Six particles with an exponential well: the lowest level of each permutation symmetry

Six particles of equal mass move in the three-dimensional continuum at zero total momentum, with H = Σpᵢ²/2m + Σv(rᵢⱼ) over 15 pairs and v(r) = −4 exp(−r). Units are ħ = m = 1. Functions of their positions are sorted by Young diagrams, from the symmetric [6] to the antisymmetric [1,1,1,1,1,1]. Bound the bottom E of the spectrum for each diagram. Which orderings follow?

Bounds and ranges are rounded outwards (lower ends down, upper ends up). Gaps come from the printed numbers.

Pairs. At zero total momentum H is the sum over pairs of ap² + v with a = 2/6 (Hall–Post), so an even pair is above that operator's lowest even level, and an odd pair above its lowest odd one (0 if there is none). These are at least −0.9923 and −0.2290. On average, even pairs outnumber odd ones by the diagram's content, Σ(column − row).
Stars. H is also half the sum, over each choice of a central particle, of the others moving independently around it in ap² + v with a = 1/5 (Lévy-Leblond). They must fill its levels as if each column of the diagram were one kind of fermion. Let Fₙ be the sum of the lowest n states; labels such as 1p count the levels within a partial wave. A column of length n then contributes [(6 − n)Fₙ + nFₙ₋₁]/2. The lowest states are at or above −1.3249 (1s), −0.5430 (1p ×3) and −0.2852 (2s).
diagram | content | even, odd pairs | pairs: E ≥
[6] | 15 | 15, 0 | −14.89
[5,1] | 9 | 12, 3 | −12.60
[4,2] | 5 | 10, 5 | −11.07
[4,1,1] | 3 | 9, 6 | −10.31
[3,3] | 3 | 9, 6 | −10.31
[3,2,1] | 0 | 7.5, 7.5 | −9.16
[3,1,1,1] | −3 | 6, 9 | −8.02
[2,2,2] | −3 | 6, 9 | −8.02
[2,2,1,1] | −5 | 5, 10 | −7.26
[2,1,1,1,1] | −9 | 3, 12 | −5.73
[1,1,1,1,1,1] | −15 | 0, 15 | −3.44
Stars beat pairs for none of these; for [1,1,1,1,1,1] they give 3 F₅ ≥ −9.72.

Upper bounds come from one determinant for each column, a product that has exactly that symmetry because the columns fill nested sets of oscillator orbitals, the lowest being exp(−r²/2s), filled in the order x, y, z, xx, xy, xz, yy, …. With Q quanta, their internal kinetic energy is (Q + 7.5)/2s, and their potential energy is a sum of Talmi integrals Iₖ, the means of v in the densities r²ᵏ exp(−r²/2s). As v is concave in r², any tangent α + λr² lies above it, and that solvable problem bounds E from the same side (envelope theory). The gap to the best lower bound is relative to the size of the lower bound.
diagram | Q | ⟨V⟩ | s | E ≤ | envelope: E ≤ | gap
[6] | 0 | 15I₀ | 0.372 | −14.45 | −10.82 | 3.0%
[5,1] | 1 | 12I₀ + 3I₁ | 0.424 | −11.84 | −8.07 | 6.0%
[4,2] | 2 | (39/4)I₀ + (9/2)I₁ + (3/4)I₂ | 0.482 | −9.54 | −5.67 | 14%
[4,1,1] | 2 | 9I₀ + 6I₁ | 0.481 | −9.40 | −5.67 | 8.8%
[3,3] | 3 | (33/4)I₀ + (9/2)I₁ + (9/4)I₂ | 0.55 | −7.52 | −3.59 | 27%
[3,2,1] | 3 | 7I₀ + 7I₁ + I₂ | 0.548 | −7.28 | −3.59 | 21%
[3,1,1,1] | 3 | 6I₀ + 9I₁ | 0.546 | −7.09 | −3.59 | 12%
[2,2,2] | 4 | 5I₀ + 8I₁ + 2I₂ | 0.628 | −5.31 | −1.81 | 34%
[2,2,1,1] | 4 | (17/4)I₀ + (19/2)I₁ + (5/4)I₂ | 0.626 | −5.16 | −1.81 | 29%
[2,1,1,1,1] | 5 | (23/8)I₀ + (95/8)I₁ − (19/8)I₂ + (21/8)I₃ | 0.725 | −3.67 | −0.31 | 36%
[1,1,1,1,1,1] | 7 | (29/2)I₁ − 5I₂ + (11/2)I₃ | 1.03 | −0.88 | – | 74%

What follows. The bounds order 42 of the 55 pairs of diagrams, through chains of these steps: [6] is below [5,1]; [5,1] is below [4,2], [4,1,1] and [3,3]; [4,2] and [4,1,1] are below [3,2,1], [3,1,1,1] and [2,2,2]; [3,3] and [3,2,1] are below [2,2,1,1] and [2,1,1,1,1]; [3,1,1,1] is below [2,1,1,1,1]; [2,2,2], [2,2,1,1] and [2,1,1,1,1] are below [1,1,1,1,1,1]. The step from [6] to [5,1] costs between 1.8 and 3.1.